A Delsarte–Yudin test of the axes through an eigenspace embedding of the point graph of a generalized quadrangle of order (5, 5) as a ground state of 1/r⁶ on ℝP⁶⁴

N = 156 undirected axes in ℝ⁶⁵ act as classical particles. Two at an angle θ have the distance r = sin θ. The energy E sums 1/r⁶ over all 12090 pairs, and E₀ is its minimum. The candidate is the axes through the vertices of the point graph of a generalized quadrangle of order (5, 5), which is distance-regular with intersection array {30, 25; 1, 6}, projected on the eigenspace −6 of its adjacency matrix and normalized.

Bounds are rounded outwards (lower ones down, upper ones up). Unlike other decimals, differences from a bound (also as percentages) use its printed value.

A vertex has 30, 125 others at graph distances 1, 2. The eigenvalue equation for the inner products t_i at distance i reads 30t₁ = −6, 1 + 4t₁ + 25t₂ = −6t₁, so they are −1/5, 1/25. Their squares sum to 12/5 over all vertices, which confirms the dimension 156/(12/5) = 65. For axes these inner products are squared.

With t = cos²θ, a pair has f(t) = 1/(1 − t)³. The zonal polynomials of ℝP⁶⁴ are P₁ = (65t − 1)/64, P₂ = (1541t² − 134t + 1)/1408, P₃ = (119209t³ − 24495t² + 1035t − 5)/95744, … Decimals are calculated from unrounded values, and then rounded.
t | partners n | f | P₁ | P₂ | P₃
1/625 | 125 | 1.0048154 | −7/500 | 4819/8593750 | −3.5576×10⁻⁵
1/25 | 30 | 15625/13824 | 1/40 | −37/27500 | 1181/23375000
So E/N = ½ Σ n f = 79.755173. The candidate's structure factors S_k = 1 + Σ n P_k are S₁ = 0, S₂ = 35397/34375, S₃ = 0.99707, so it's a 1-design. Any configuration's S_k are sums of squares, and for h = Σ c_k P_k,
2E/N = 156c₀ − h(1) + Σ n (f − h) + Σ_(k≥1) c_k S_k.
A bound needs h ≤ f and c₁, c₂, … ≥ 0.

Interpolating f at its own 1/625, 1/625, 1/25, 1/25 gives Newton coefficients 1.0048154, 3.019277, 6.4595755, 11.362476, and h = 1.050834 + 3.5677335 P₁ + 7.5868192 P₂ + 9.1258958 P₃. It proves E₀/N ≥ 71.299, and misses the candidate by (c₂S₂ + c₃S₃)/2 ≈ 8.46.

With S₁ = 0 the 155 partners have the mean t = 7/775, so Jensen's inequality suggests a tangent nearby. At t = 1/100, f = 1.0306102 and f′ = 3.1230611, so the tangent is h = 1.0474266 + 3.075014 P₁. The slack f − h = (10000/32019867)(t − 1/100)²(19867 − 26600t + 10000t²)/(1 − t)³ is nonnegative on [0, 1). Hence E₀/N ≥ (156c₀ − h(1))/2 ≈ (156 × 1.0474266 − 4.1224406)/2, and
79.638 ≤ E₀/N ≤ 79.756.

These bounds differ by 0.118, which is 7.0% of the 1.69 saved over random positions. Of the slack, 23.4% comes from t = 1/625 and 76.6% from t = 1/25.